Weighted cluster bounds for the t–J model on a two-dimensional net with triangles, hexagons and four sites per cell at n = 3/4

Spin-½ electrons move on an infinite two-dimensional lattice with sites A, B, C and D in each cell, and the operators c are projected so that no site is doubly occupied. Each cell's bonds, with the far end's cell offset in brackets, are of five types:
  α: A–C
  β: A–D, C–D
  γ: A–B(0,1), B–C(1,1)
  δ: C–A(0,1)
  ζ: B–B(1,1)
Coordination numbers are 4 for A, B and C, and 2 for D.

  H = Σ_bonds [−t T_ij + J(S_i·S_j − (1/4) n_i n_j)],

with T_ij = Σ_σ (c†_iσ c_jσ + h.c.), n_i = n_i↑ + n_i↓ and S_i the spin at i. Here t = 1 and J = 0.2. There are n = 3/4 electrons per site, or 3 per cell, and e is the ground-state energy per site. How well do clusters of 2 to 10 sites bound e from below?

Bounds are rounded outwards (lower ones down, upper ones up), and levels are rounded down unless marked “about”; a tiny safety margin can shift even round values. Unless stated otherwise, gaps and percentages come from the printed numbers.

Single bonds. Sharing each site's terms equally among its bonds writes H − μ Σ n_i, with μ = 3.2, as a sum of two-site operators h.
  α, 1 per cell (1 = A, 2 = C): h = −T_12 + 0.2 S_1·S_2 − 0.05 n_1 n_2 − 0.8(n_1 + n_2). With N = 0 to 2 electrons the lowest levels are 0, −1.8 and −1.8.
  β, 2 per cell (1 = A, 2 = D): h = −T_12 + 0.2 S_1·S_2 − 0.05 n_1 n_2 − 0.8 n_1 − 1.6 n_2. The levels are 0, −1.2 − 0.2√29 ≥ −2.2771 and −2.6.
  γ, 2 per cell (1 = A, 2 = B): the same h as α.
  δ, 1 per cell (1 = C, 2 = A): the same h as α.
  ζ, 1 per cell (1 = B, 2 = B): the same h as α.
A cell has ⟨Σ n_i⟩ = 3, so e ≥ [−1.8 + 2 × (−2.6) + 2 × (−1.8) − 1.8 − 1.8 + 3.2 × 3]/4 = −1.1500.

Upper bounds come from trial states. Uncorrelated sites, filled at random, have energy −63/1280. A Fermi sea with one fixed spin direction on each site in a doubled cell (a net spin of 0.25 per site, densities that differ by up to 0.13 on equivalent sites) gives e ≤ −0.5699. Separate strips holding 19/21 of the bonds, in matrix-product states of bond dimension 120, give e ≤ −0.7129. A gap is the distance from a lower bound to −0.7129, relative to the energy −63/1280 + 0.7129 ≈ 0.6637 gained over the uncorrelated sites.

Anderson's clusters. Averaging a ground state over the lattice's symmetries keeps its energy and gives equivalent terms equal means. The equivalent sites are A ~ C. So if a cluster operator h has the same total coefficient, for each type of term, as one cell of H − μ Σ n_i, then 4e − 3μ = ⟨h⟩, which is at least the lowest level λ of h over all sectors of particle number and Sᶻ. Each bound has its own best μ, and a cluster's means refer to a mixture of the lowest states of h with the right density. Several clusters (I, II, …) may share h, and then their λ add. In equal sharing, each of them counts once for every symmetric copy that it has per cell. The table gives the lower bound on e when each total is shared equally, and when the shares are optimized. Sites are named by position, so B10 is site B of cell (1,0).
row | sites | shape | bonds | largest sector | equal weights | optimized | gap | seconds
(a) | A00 C00 D00; B00 A10 B11; C00 D00 A01 | triangle; path; path | 1α 2β; 1γ 1ζ; 1β 1δ | 6 | −1.1689 | −1.0592 | 52% | 0.2
(b) | A00 C00 D00 B01; B01 C10 A11 B12 | triangle, one dangling site; path | 1α 2β 1γ; 1γ 1δ 1ζ | 12 | −1.0530 | −0.9867 | 41% | 0.3
(c) | A00 C00 D00 A01 B01; B00 A10 C10 D10 B11 | triangle, two dangling sites; triangle, two dangling sites | 1α 2β 1γ 1δ; 1α 2β 1γ 1ζ | 30 | −0.9874 | −0.9412 | 34% | 0.5
(d) | B00 A11 C11 D11 A12; B00 A10 B11 B22 C22 | triangle, two dangling sites; star | 1α 2β 1γ 1δ; 2γ 2ζ | 30 | −0.9696 | −0.8739 | 24% | 0.3
(e) | B00 A10 C10 D10 A11 B11 | triangle, three dangling sites | 1α 2β 1γ 1δ 1ζ | 90 | −0.9761 | −0.9250 | 32% | 0.2
(f) | B01 C10 A11 C11 D11 B12 | triangle, three dangling sites | 1α 2β 1γ 1δ 1ζ | 90 | −0.9646 | −0.8752 | 24% | 0.2
(g) | B00 A10 C10 D10 A11 B11 C11 | triangle, 6-ring | 2α 2β 2γ 1δ 1ζ | 210 | −0.9283 | −0.9123 | 30% | 0.5
(h) | B00 B01 A11 C11 D11 A12 B12 | triangle, four dangling sites | 1α 2β 2γ 1δ 1ζ | 210 | −0.9713 | −0.8986 | 28% | 0.5
(i) | B00 A10 C10 D10 A11 B11 C11 D11 | two triangles, 6-ring | 2α 4β 2γ 1δ 1ζ | 560 | −0.9135 | −0.9106 | 30% | 0.5
(j) | B00 B01 C10 A11 C11 D11 A12 B12 | triangle, five dangling sites | 1α 2β 2γ 2δ 1ζ | 560 | −0.9770 | −0.8615 | 22% | 1
(k) | A00 B01 A11 C11 D11 A12 B12 C12 D12 | two triangles, 6-ring, one dangling site | 2α 4β 3γ 1δ 1ζ | 1680 | −0.9036 | −0.8804 | 25% | 3
(l) | B00 B02 A11 C11 D11 A12 C12 D12 B13 | two triangles, three dangling sites | 2α 4β 2γ 1δ 1ζ | 1680 | −0.9364 | −0.8613 | 22% | 3
(m) | A00 B01 A11 C11 D11 A12 B12 C12 D12 C23 | two triangles, 6-ring, two dangling sites | 2α 4β 4γ 1δ 1ζ | 4200 | −0.9135 | −0.8680 | 23% | 6
(n) | B00 B01 C10 A11 C11 D11 A12 B12 B23 C23 | triangle, seven dangling sites | 1α 2β 3γ 2δ 2ζ | 4200 | −0.9394 | −0.8284 | 17% | 9
With equal weights (e), (h), (j), (l), (m) and (n) each lose to some smaller cluster. Optimized, (d) with 5 sites beats every equal-weight row. At equal size, optimized (h) beats (g), (j) beats (i), (l) beats (k) and (n) beats (m) despite having fewer bonds.

Number the sites as listed, from 1. Row (a) has bonds α 12, β 13 23 in I, γ 23, ζ 13 in II and β 12, δ 13 in III. Its optimized weights, at μ = 3.26, round to
  h on I = −T_12 − 0.82(T_13 + T_23)/2 + 0.2 S_1·S_2 + 0.4(S_1·S_3 + S_2·S_3)/2 − 0.05 n_1 n_2 − 0.19(n_1 n_3 + n_2 n_3)/2 − 2.2(n_1 + n_2)/2 − 1.18 n_3.
  h on II = −2 T_23 − T_13 + 0.4 S_2·S_3 + 0.2 S_1·S_3 − 0.1 n_2 n_3 − 0.05 n_1 n_3 − 1.93 n_2 − 0.93 n_1 − 2.33 n_3.
  h on III = −1.18 T_12 − T_13 + 0.2 S_1·S_3 + 0.09 n_1 n_2 − 0.05 n_1 n_3 − 1.59 n_1 − 0.8 n_3 − 2.08 n_2.
With 0, 1, 2, … electrons the lowest levels are about 0.00, −2.38, −3.770, −3.770 on I; 0.00, −4.31, −5.666, −5.663 on II; 0.00, −3.22, −4.580, −4.580 on III. The proved minima give e ≥ [−3.7704 − 5.6665 − 4.5801 + 3.26 × 3]/4 ≥ −1.0593. Keeping more decimals of the minima gives −1.0592.

Row (e) has bonds α 23, β 24 34, γ 26, δ 35, ζ 16. Its optimized weights, at μ = 2.07, round to
  h = −T_23 − 1.14 T_24 − 0.86 T_34 − 2 T_26 − T_35 − T_16 + 0.2 S_2·S_3 + 0.32 S_2·S_4 + 0.08 S_3·S_4 + 0.4 S_2·S_6 + 0.2 S_3·S_5 + 0.2 S_1·S_6 − 0.05 n_2 n_3 + 0.17 n_2 n_4 − 0.27 n_3 n_4 − 0.1 n_2 n_6 − 0.05 n_3 n_5 − 0.05 n_1 n_6 − 2.25 n_2 − 1.29 n_3 − 0.6 n_5 − 0.44 n_1 − 1.63 n_6 − 2.07 n_4.
The levels are about 0.00, −4.75, −7.64, −9.23, −9.910, −9.909, −9.25. The proved minimum gives e ≥ [−9.9102 + 2.07 × 3]/4 ≥ −0.9251. A separate certificate, not shown, has less rounded coefficients, and its own minimum over all particle numbers gives −0.9250.

Row (f) has bonds α 34, β 35 45, γ 36, δ 23, ζ 16. Its optimized weights, at μ = 1.77, round to
  h = −T_34 − 1.12 T_35 − 0.88 T_45 − 2 T_36 − T_23 − T_16 + 0.2 S_3·S_4 + 0.61 S_3·S_5 − 0.21 S_4·S_5 + 0.4 S_3·S_6 + 0.2 S_2·S_3 + 0.2 S_1·S_6 − 0.05 n_3 n_4 + 1.1 n_3 n_5 − 1.2 n_4 n_5 − 0.1 n_3 n_6 − 0.05 n_2 n_3 − 0.05 n_1 n_6 − 0.19 n_2 − 3.61 n_3 + 0.26 n_4 − 0.51 n_1 − 1.26 n_6 − 1.77 n_5.
The levels are about 0.00, −5.44, −7.56, −8.62, −8.810, −8.813, −8.16. The proved minimum gives e ≥ [−8.8128 + 1.77 × 3]/4 = −0.8757. A separate certificate with less rounded coefficients gives −0.8752.

Row (j) has bonds α 45, β 46 56, γ 15 48, δ 34 57, ζ 28. In its certificate, at μ = 1.75, h is the sum over rows of the coefficient times the average of the operators.
operators | equal share | mean at equal shares (uncertified) | optimized coefficient, rounded
T_ij on β bonds, total −2:
  T_46 | 1/2 | 0.47 | −1.18
  T_56 | 1/2 | 0.54 | −0.82
T_ij on γ bonds, total −2:
  T_15 | 1/2 | 0.55 | −0.38
  T_48 | 1/2 | 0.52 | −1.62
T_ij on δ bonds, total −1:
  T_34 | 1/2 | 0.19 | −0.73
  T_57 | 1/2 | 0.24 | −0.27
S_i·S_j on β bonds, total 0.4:
  S_4·S_6 | 1/2 | −0.30 | 0.34
  S_5·S_6 | 1/2 | −0.18 | 0.06
n_i n_j on β bonds, total −0.1:
  n_4 n_6 | 1/2 | 0.45 | 0.26
  n_5 n_6 | 1/2 | 0.37 | −0.36
S_i·S_j on γ bonds, total 0.4:
  S_1·S_5 | 1/2 | −0.05 | 0.09
  S_4·S_8 | 1/2 | −0.05 | 0.31
n_i n_j on γ bonds, total −0.1:
  n_1 n_5 | 1/2 | 0.38 | −0.09
  n_4 n_8 | 1/2 | 0.28 | −0.01
S_i·S_j on δ bonds, total 0.2:
  S_3·S_4 | 1/2 | −0.05 | 0.16
  S_5·S_7 | 1/2 | −0.08 | 0.04
n_i n_j on δ bonds, total −0.05:
  n_3 n_4 | 1/2 | 0.62 | 0.15
  n_5 n_7 | 1/2 | 0.54 | −0.2
n_i on A and C, total −3.5:
  n_3 | 1/4 | 0.97 | −0.22
  n_4 | 1/4 | 0.65 | −2.74
  n_5 | 1/4 | 0.57 | −0.65
  n_7 | 1/4 | 0.96 | 0.11
n_i on B, total −1.75:
  n_1 | 1/3 | 0.78 | −0.04
  n_2 | 1/3 | 0.65 | −0.47
  n_8 | 1/3 | 0.53 | −1.24
The terms that leave no choice add −T_45 − T_28 + 0.2 S_4·S_5 − 0.05 n_4 n_5 + 0.2 S_2·S_8 − 0.05 n_2 n_8 − 1.75 n_6.
The levels are about 0.00, −4.65, −6.99, −8.24, −8.63, −8.695, −8.697, −8.63, −7.90. The proved minimum gives e ≥ [−8.6970 + 1.75 × 3]/4 ≥ −0.8618. A separate certificate with less rounded coefficients gives −0.8615. Equal weights let ⟨n_3⟩ exceed ⟨n_5⟩ by 0.40, and the optimum brings both to about 0.74.

Reweighting (j) gains 0.1155, or 44% of its gap at equal weights. By the unrounded bounds of separate runs, reweighting only n_i gives 89% of that gain, only n_i n_j gives 6%, only S_i·S_j gives 4% and only T_ij gives 2%. Reweighting all but n_i gives 15%, all but n_i n_j gives over 99%, all but S_i·S_j gives 99% and all but T_ij gives 96%.

The gap 0.1486 of (j) splits among the terms of H by the difference of their uncertified means:
term | coefficient per site | mean in the bound | in the best trial state | part of the gap
T_ij on α bonds | −0.25 | 0.387 | 0.547 | −0.040
T_ij on β bonds | −0.5 | 0.329 | 0.501 | −0.086
T_ij on γ bonds | −0.5 | 0.492 | 0.268 | 0.112
T_ij on δ bonds | −0.25 | 0.382 | 0.205 | 0.044
T_ij on ζ bonds | −0.25 | 0.652 | 0.179 | 0.118
S_i·S_j on α bonds | 0.05 | −0.043 | −0.146 | −0.005
n_i n_j on β bonds | −0.025 | 0.618 | 0.476 | 0.004
S_i·S_j on γ bonds | 0.1 | −0.105 | −0.040 | 0.007
n_i n_j on γ bonds | −0.025 | 0.424 | 0.562 | −0.003
S_i·S_j on δ bonds | 0.05 | −0.105 | −0.014 | 0.005
S_i·S_j on ζ bonds | 0.05 | −0.127 | −0.208 | −0.004
n_i n_j on ζ bonds | −0.0125 | 0.318 | 0.698 | −0.005
Three smaller terms, not listed, make up 0.002.

Result: −0.8284 ≤ e ≤ −0.7129, a gap of 17%. The lower bound comes from row (n), by a separate certificate that is not shown. The best mean-field energy found, −0.5699, is too high by 0.1430 to 0.2585.